The muonic molecule pdμ with rounded masses: a lower bound from the local energy, built term by term

Particles 1, 2 and 3 move with masses 9, 18 and 1 and charges 1, 1 and −1, and their centre of mass is at rest. The distances of 1 and 2 from 3 are a and b, and from each other u. Throughout, ∇² stands for Σ∇ᵢ²/mᵢ and ∇f·∇g for Σ∇ᵢf·∇ᵢg/mᵢ, summed over the moving particles. E is the ground-state energy. In units with ħ = 1, in which the Coulomb energy of unit charges at unit distance is 1,
  H = −∇²/2 + V, with V = −1/a − 1/b + 1/u.
A large variational calculation gives E ≈ −0.513420 (computed), and the continuum starts at −9/19. The task is to prove a lower bound without a basis set.

The configurations are |a − b| ≤ u ≤ a + b. The cosines of the triangle's angles at 1, 2 and 3 are c₁ = (a² + u² − b²)/(2au), c₂ = (b² + u² − a²)/(2bu) and c = (a² + b² − u²)/(2ab). The lowest state is unique and has no nodes, so it is a function of a, b and u. With Δ = ∇²,
  |∇a|² = 10/9, |∇b|² = 19/18, |∇u|² = 1/6, ∇a·∇b = c, ∇a·∇u = c₁/9, ∇b·∇u = c₂/18, Δa = 20/(9a), Δb = 19/(9b), Δu = 1/(3u).

The local energy of φ = exp(−S) is
  W = Hφ/φ = V + ΔS/2 − |∇S|²/2.
For any state ψ of this form, integration by parts gives ⟨ψ|H − W|ψ⟩ = ∫|∇ψ − ψ∇φ/φ|²/2 ≥ 0, so E ≥ inf W (Barta's inequality). Here S must be finite inside the region. It may have cusps, but no kink across a surface, which would add a delta function to W. W is concave in the coefficients of S, so optimizing them is a convex problem with one constraint for each configuration, and only a few constraints are active. Adding a multiple of f to S changes W at the rate Δf/2 − ∇S·∇f. It can raise the best bound by at most its coefficient times the sum of these rates, weighted by the active constraints' Lagrange multipliers. Limits are for ε → 0⁺. Where W diverges, the constraint is that its leading coefficient is not negative, and the rates are those of that coefficient. The rates use the printed coefficients. Multipliers and optimized values are only computed. The multipliers add up to 1, apart from those where W diverges, and negligible ones are left out. “Proved” means that W ≥ the bound, with its denominators cleared, was verified rigorously for all configurations by Bernstein subdivision. Proved bounds are rounded down, and the gaps and their percentages come from the bounds and E as printed.

Start with S = αa + βb + γu, for which
  W = (10α − 9)/(9a) + (19β − 18)/(18b) + (γ + 6)/(6u) − 5α²/9 − 19β²/36 − γ²/12 − αβc − αγc₁/9 − βγc₂/18.
With γ = 0, β = 0.95 and α = 0.9, E ≥ −1.79 is proved, which leaves a gap of 1.3 to the computed E.
At the optimum, the active constraints are:
  (1) a = 1/ε + 2, b = 2, u = 1/ε (particle 1 far away, in line on the same side of 3): W → −5α²/9 − αβ − αγ/9 − 19β²/36 + βγ/18 − γ²/12 + 19β/36 − 1/2, multiplier 0.5
  (2) a = 2, b = 1/ε + 2, u = 1/ε (particle 2 far away, in line on the same side of 3): W → −5α²/9 − αβ + αγ/9 − 19β²/36 − βγ/18 − γ²/12 + 5α/9 − 1/2, multiplier 0.5
  (3) a = 2 + ε, b = ε, u = 2 (particle 2 at 3, in line on the same side of 3): εW → 19β/18 − 1, multiplier 1.5
  (4) a = ε, b = 2 + ε, u = 2 (particle 1 at 3, in line on the same side of 3): εW → 10α/9 − 1, multiplier 1.5
Constraint (1) lies on a = 1/ε + ℓ, b = ℓ, u = 1/ε for some ℓ, where
  W → (19β − 18)/(18ℓ) − (2α/3 − β/3 + γ)²/12 − 14(α + β)²/27.

Each new term comes from a scan of simple ones, with constants sized from the variational wave function. Every candidate in turn is added, with all the coefficients roughly optimized, and one is picked by how much of the gap it closes, with a penalty for a long Δf. The other candidates shown are sampled afterwards, favouring those that gain, but leaving out any that beat it or nearly tie. Pairs of the candidates shown are tried too, though some may be skipped. A pair is kept only if it looks clearly better than those tried that include the term picked and have no tiny coefficient. The search also tries dropping a term that it added earlier, or changing any constant in it. These tries are reported only when they are adopted.

Round 1. About 100 candidates are tried for a term δf, including these:
  f = a²/(20 + a + b + u), Δf = 20/(3(20 + a + b + u)) − 19a²/(9b(20 + a + b + u)²) − a²/(3u(20 + a + b + u)²) − 4a(15 + 9c + c₁)/(9(20 + a + b + u)²) + 2a²(21 + 18c + 2c₁ + c₂)/(9(20 + a + b + u)³).
  f = a²/(b + u), Δf = 20/(3(b + u)) − 19a²/(9b(b + u)²) − a²/(3u(b + u)²) − 4a(9c + c₁)/(9(b + u)²) + 2a²(11 + c₂)/(9(b + u)³).
  f = (u − a)/(0.5 + b), Δf = −20/(9a(0.5 + b)) + 1/(3u(0.5 + b)) − 19(u − a)/(9b(0.5 + b)²) + (18c − c₂)/(9(0.5 + b)²) + 19(u − a)/(9(0.5 + b)³).
With all the coefficients optimized again:
  f | rates at (1), (2), (3), (4) | weighted sum | best δ | bound
  a²/(20 + a + b + u) | −1.1, 0, −0.0073, 0 | −0.56 | no gain (meaning under about 1% of what is left to gain)
  a²/(b + u) | −2.5, 0, −1.1, 0 | −2.9 | −0.17 | −1.52
  (u − a)/(0.5 + b) | 0.35, 0, 0, −0.44 | −0.49 | no gain
Keep a²/(b + u), so that S = αa + βb + γu + δa²/(b + u).
With δ = −0.2, γ = 0.6, β = 0.82 and α = 0.9, E ≥ −1.55 is proved, which leaves a gap of 1.0.
At the optimum, the active constraints are:
  (1) a = 1/ε, b = 1/ε² + 1/ε, u = 1/ε² (both far away, in line on the same side of 3): W → −5α²/9 − αβ + αγ/9 − 19β²/36 − βγ/18 − γ²/12, multiplier 1
  (2) a = ε, b = 2 + ε, u = 2 (particle 1 at 3, in line on the same side of 3): εW → 10α/9 − 1, multiplier 1.3
  (3) a = ε, b = 0.15ε, u = 1.15ε (both at 3, in line on opposite sides of 3): the coefficient of 1/ε in W, multiplier 0.25

Round 2. About 100 candidates are tried for a term ηf, including these:
  f = u²/(5 + a + b)², Δf = 1/(5 + a + b)² − 40u²/(9a(5 + a + b)³) − 38u²/(9b(5 + a + b)³) − 4u(2c₁ + c₂)/(9(5 + a + b)³) + u²(13 + 12c)/(5 + a + b)⁴.
  f = ln(2 + b + u), Δf = 19/(9b(2 + b + u)) + 1/(3u(2 + b + u)) − (11 + c₂)/(9(2 + b + u)²).
  f = u²/(10 + a + b)², Δf = 1/(10 + a + b)² − 40u²/(9a(10 + a + b)³) − 38u²/(9b(10 + a + b)³) − 4u(2c₁ + c₂)/(9(10 + a + b)³) + u²(13 + 12c)/(10 + a + b)⁴.
  f = (u − a)/(0.5 + b).
  f = b²/(20 + a + u)², Δf = 19/(3(20 + a + u)²) − 40b²/(9a(20 + a + u)³) − 2b²/(3u(20 + a + u)³) − 4b(18c + c₂)/(9(20 + a + u)³) + b²(23 + 4c₁)/(3(20 + a + u)⁴).
One more from the sample is left out, because its weighted sum of rates is unreliable.
With all the coefficients optimized again:
  f | rates at (1), (2), (3) | weighted sum | best η | bound
  u²/(5 + a + b)² | 0, −0.026, 0 | −0.034 | no gain
  ln(2 + b + u) | 0, 0, 3.6 | 0.9 | 2.0 | −0.98
  u²/(10 + a + b)² | 0, −0.0051, 0 | −0.0066 | no gain
  (u − a)/(0.5 + b) | 0, −0.44, −1.9 | −1.0 | −0.49 | −1.35
  b²/(20 + a + u)² | 0, −0.00083, 0 | −0.0011 | no gain
Keep ln(2 + b + u), so that S = αa + βb + γu + δa²/(b + u) + η ln(2 + b + u).
With η = 2, δ = −0.62, γ = 0.3, β = 0.33 and α = 1.04, E ≥ −0.98 is proved, which leaves a gap of 0.47.
At the optimum, the active constraints are:
  (1) a = 0.51, b = 2.61, u = 2.1 (in line on the same side of 3): multiplier 0.41
  (2) a = 1/ε, b = 1/ε² + 1/ε, u = 1/ε² (both far away, in line on the same side of 3): W → −5α²/9 − αβ + αγ/9 − 19β²/36 − βγ/18 − γ²/12, multiplier 0.39
  (3) a = 1.42, b = 0.37, u = 1.79 (in line on opposite sides of 3): multiplier 0.2
  (4) a = 1/ε + ε, b = ε, u = 1/ε (particle 2 at 3, particle 1 far away, in line on the same side of 3): εW → 19β/18 − 19δ/18 − 1, multiplier 0.61

Round 3. About 100 candidates are tried for a term ζf, including these:
  f = ln(10 + (a − b)²), Δf = 40(a − b)/(9a(10 + (a − b)²)) − 38(a − b)/(9b(10 + (a − b)²)) + (13 − 12c)/(3(10 + (a − b)²)) + 2(12c − 13)(a − b)²/(3(10 + (a − b)²)²).
  f = bu/(b + u), Δf = −(a²bu − 3b⁴ − b³u − bu³ − 19u⁴)/(9bu(b + u)³).
  f = au/(3 + a + b + u).
  f = a(b − u)/(2 + b + u).
  f = (a − b)²/(1 + u), Δf = 40(a − b)/(9a(1 + u)) − 38(a − b)/(9b(1 + u)) + (13 − 12c)/(3(1 + u)) − (a − b)²/(3u(1 + u)²) + 2(a − b)(c₂ − 2c₁)/(9(1 + u)²) + (a − b)²/(3(1 + u)³).
With all the coefficients optimized again:
  f | rates at (1), (2), (3), (4) | weighted sum | best ζ | bound
  ln(10 + (a − b)²) | −0.52, 0, 0.23, 0 | −0.17 | −0.46 | −0.92
  bu/(b + u) | −0.28, −0.34, 0.96, 1.1 | 0.62 | 0.49 | −0.77
  au/(3 + a + b + u) | 0.098, −0.73, 0.19, −0.26 | −0.37 | −1.3 | −0.76
  a(b − u)/(2 + b + u) | 0.10, 0, −0.062, 2.1 | 1.3 | 0.41 | −0.68
  (a − b)²/(1 + u) | −2.5, 0.047, 1.2, −2.1 | −2.0 | −0.13 | −0.76
Keep a(b − u)/(2 + b + u), so that S = αa + βb + γu + δa²/(b + u) + η ln(2 + b + u) + ζa(b − u)/(2 + b + u).
With ζ = 0.4, η = 3, δ = −0.3, γ = −0.3, β = −0.05 and α = 0.97, E ≥ −0.682 is proved, which leaves a gap of 0.17.
The search went further, but those steps are left out, as each gained little or was not proved.

In all, S = 0.97a − 0.05b − 0.3u − 0.3a²/(b + u) + 3 ln(2 + b + u) + 0.4a(b − u)/(2 + b + u)
gives E ≥ −0.682. The gap is 13% of the first one, and 420% of the binding energy. Optimized, all the terms give −0.676, and leaving out one that was added earlier would give:
  without a²/(b + u): −1.06
  without ln(2 + b + u): −1.52